The best order of 6 unequal ions in a linear harmonic trap

6 classical particles move on the x axis: 2 of kind A (charge q = 1, trap energy 1.5x²), 3 of kind B (charge q = 2, trap energy 0.5x²) and 1 of kind C (charge q = 4, trap energy x²). A pair at distance r adds qq′/r. Find the order in the ground state, and enclose its energy E₀.

Bounds, including the cost of other orders, are rounded outwards (lower ones down, upper ones up), and the closest rival's energy down and its slack up. Percentages come from the printed bounds.

Clusters first. Write each trap energy as kx²/2. The k total 11, so Lagrange's identity bounds the trap energy below by Σ_pairs kk′r²/22, and each pair can be minimized alone.
pair | number | energy | best r | minimum
AA | 1 | (9/22)r² + 1/r | 1.069 | 1.40295
AB | 6 | (3/22)r² + 2/r | 1.943 | 1.54414
AC | 2 | (3/11)r² + 4/r | 1.943 | 3.08829
BB | 3 | (1/22)r² + 4/r | 3.53 | 1.69955
BC | 3 | (1/11)r² + 8/r | 3.53 | 3.39910
So E₀ ≥ 32.14. The sum of a triple's three such pair energies has the minimum (certified as below) AAB 4.691 (×3), AAC 7.940 (×1), BAB 4.798 (×6), BAC 8.049 (×6), BBB 5.689 (×1), BCB 9.265 (×3). Each pair lies in 4 triples, and dividing the total by 4 gives E₀ ≥ 33.14. The 15 clusters of 4, divided by 6, give 35.36. The 6 clusters of 5, divided by 4, give 37.39.

In a fixed order each pair energy is convex in x′ − x, so it lies above its tangent at trial positions, a constant force qq′/r². The particles then decouple. With G the net force on one from the others, minimizing kx²/2 − Gx gives E ≥ E_trial − Σ (kx − G)²/(2k) for that whole order. Take BBAACB at −3, −1.6, −0.5, 0.1, 1.3, 3.1. For each later particle, a row gives the distance, the pair energy and the force on that particle.
B₁ | 1.4, 2.857, 2.041 | 2.5, 0.8, 0.32 | 3.1, 0.645, 0.208 | 4.3, 1.86, 0.433 | 6.1, 0.656, 0.107
B₂ | 1.1, 1.818, 1.653 | 1.7, 1.176, 0.692 | 2.9, 2.759, 0.951 | 4.7, 0.851, 0.181
A₃ | 0.6, 1.667, 2.778 | 1.8, 2.222, 1.235 | 3.6, 0.556, 0.154
A₄ | 1.2, 3.333, 2.778 | 3, 0.667, 0.222
C₅ | 1.8, 4.444, 2.469
particle | G | kx | slack
B₁ | −3.109 | −3 | 0.0059
B₂ | −1.436 | −1.6 | 0.013
A₃ | −2.194 | −1.5 | 0.080
A₄ | 0.678 | 0.3 | 0.024
C₅ | 2.928 | 2.6 | 0.027
B₆ | 3.133 | 3.1 | 0.00054
The rows' pair energies sum to 6.818 + 6.604 + 4.445 + 4 + 4.444, and the trap adds 12.665. The minimum for BBAACB is therefore in [38.82, 38.98].

trial for BBAACB | lower | upper | gap/E₀
equal spacing 1.2 from −3.1, matched to the equilibrium | 24 | 42 | 46%
equilibrium rounded to 0.1 | 38.82 | 38.98 | 0.41%
equilibrium rounded to 0.01 | 38.9532 | 38.9545 | 0.0033%
equilibrium rounded to 0.001 | 38.954274 | 38.954291 | 4.4×10⁻⁵%
Measured from the final upper bound, the cluster bounds leave 17%, 15%, 9.2% and 4.0%.

The closest rival, BBAABC, taken at −3.02, −1.6, −0.55, 0.08, 0.97, 2.54, has the unbalanced forces −0.01, −0.011, −0.012, 0.01, 0.032, −0.029, so it can't go below its energy less its slack, 39.689 − 0.001 = 39.688. Certifying all 30 orders (up to reflection) at their equilibria, in interval arithmetic, took 0.05 s. The table has the lowest 14 and the highest two.
rank | order | spacings | E, at least
1 | BBAACB | 1.43, 1.06, 0.65, 1.22, 1.79 | 38.954287
2 | BBAABC | 1.42, 1.05, 0.63, 0.89, 1.57 | 39.688
3 | BBBAAC | 1.35, 1.16, 0.86, 0.64, 1.49 | 39.920
4 | BBABAC | 1.40, 1.05, 0.76, 0.77, 1.48 | 40.81
5 | BAACBB | 1.45, 0.64, 1.05, 1.49, 1.36 | 41.44
6 | BABACB | 1.41, 0.73, 0.81, 1.23, 1.77 | 41.56
7 | BACABB | 1.47, 0.97, 1.03, 1.09, 1.40 | 41.80
8 | BAABCB | 1.43, 0.62, 0.77, 1.38, 1.73 | 41.96
9 | BABABC | 1.40, 0.72, 0.80, 0.90, 1.54 | 42.31
10 | BAABBC | 1.43, 0.62, 0.75, 1.05, 1.51 | 42.74
11 | BABBAC | 1.39, 0.69, 0.96, 0.74, 1.47 | 43.83
12 | BABCAB | 1.40, 0.69, 1.25, 0.94, 1.46 | 45.02
13 | ACABBB | 0.91, 1.09, 0.90, 1.15, 1.33 | 45.61
14 | ABACBB | 0.68, 0.86, 1.07, 1.47, 1.34 | 46.18
29 | ABBBCA | 0.61, 0.90, 0.93, 1.21, 0.84 | 56.27
30 | ABBCBA | 0.61, 0.92, 1.21, 1.19, 0.62 | 56.46
The first equilibrium's energy is at most 38.954288. So 38.954287 ≤ E₀ ≤ 38.954288, and the ground state is BBAACB. Any inequivalent order costs at least 0.73 more, about 1.9% of E₀.